A one-dimensional complex A₃B with contact forces

The real line holds three bosons A of mass 3 and charge −1 and one particle B of mass 4 and charge 6. H = Σpᵢ²/2mᵢ + Σgᵢⱼδ(xᵢ − xⱼ) over six pairs (ħ = 1), with the charges' products g(AA) = 1 and g(AB) = −6. Is A₃B stable, and where is the bottom E of its spectrum?

Decimal bounds, including those on the margin of stability, are rounded outwards (lower ones down, upper ones up). Percentages come from the printed bounds.

A pair of reduced mass μ has the cusp exp(−κ|x|), with κ = −μg: κ(AA) = −1 × 3/2 = −3/2 and κ(AB) = 6 × 12/7 = 72/7. So AB is bound at −½ × 72/7 × 6 = −216/7.

Hall–Post: the internal kinetic energy is the sum of the pairs' relative ones with weights (mᵢ + mⱼ)/13, and each weight divides that pair's energy. Dropping the AA repulsion leaves E ≥ −3 × (216/7)/(7/13) = −8424/49 ≥ −171.9184.

Barta: E is at least the least Hψ/ψ of any positive ψ. The product ψ of the six cusps cancels every δ, and decays in each gap at the rate a = Σκ of the pairs spanning it. With vᵢ = −∂ᵢ ln ψ/mᵢ, the two orderings up to reflection have
ordering | a | v | Hψ/ψ = −Σ½mv² | probability
AAAB | 51/7, 123/7, 216/7 | −17/7, −24/7, −31/7, 54/7 | −867/98 − 864/49 − 2883/98 − 5832/49 = −8571/49 | 17/89
AABA | 51/7, 123/7, 51/7 | −17/7, −24/7, 18/7, 17/7 | −867/98 − 864/49 − 648/49 − 867/98 = −2379/49 | 72/89
The least value, in AAAB, proves E ≥ −8571/49 ≥ −174.9184. The probabilities go as 1/Πa, and averaging gives E ≤ −45285/623 ≤ −72.6886.

The v need not be a gradient. Squaring ∂ᵢ + mᵢvᵢ proves E ≥ −max Σ½mv² whenever the separation speeds of two neighbours, before and after their exchange, add up to at least −2g: −2 for AA and 12 for AB. The optimum rounds to this, with v reversed and negated in mirror images.
ordering | v | Σ½mv²
AAAB | −1.39, −2.39, −3.39, 5.37 | 86.37825
AABA | −3.21, −4.21, 1.79, 5.03 | 86.40185
In AABA, for instance, AA has 2 × (−1) = −2, AB has 6 + 6 = 12 with ABAA and BA has 3.24 + 8.76 = 12 with AAAB. Hence E ≥ −86.40185.

For an upper bound, let the rate in a gap depend freely on the two groups that it separates: a = 10.3 for A–A₂B, 26.4 for B–A₃ and 19.4 for A₂–AB.
ordering | probability | v | Σ½mv² | contacts Σga
AAAB | 0.2807 | −103/30, −91/30, −7/3, 6.6 | 126.8 | 10.3 + 19.4 − 158.4 = −128.7
AABA | 0.7193 | −103/30, −91/30, 2.275, 103/30 | 59.52 | 10.3 − 116.4 − 61.8 = −167.9
The unrounded entries give E ≤ −78.5070, and sums of 3, 8 and 24 such functions, with identical particles told apart and then symmetrized, give −80.2364, −80.8206 and −80.9538 (1.2 s).

Against E ≤ −80.9538, relative gaps are 112% for Hall–Post, 116% for Barta and 6.7% for the unrounded v, whose bound is −86.3921 (6 ms). Dropping the AA repulsion lowers that to −100.823. Uncertified, the optimum's multipliers (and the trial state) give probability 0.587 (0.676) to AABA and 0.413 (0.324) to AAAB, while ⟨δ⟩ is 4.02 (4.93) for AA and 10.27 (9.81) for AB.

The same bound on the fragments gives thresholds of at least −60.0117 for A + A₂B, −216/7 for A₂ + AB and 0 for B + A₃. So A₃B is stable, by at least 20.9421, or about 26% of |E|.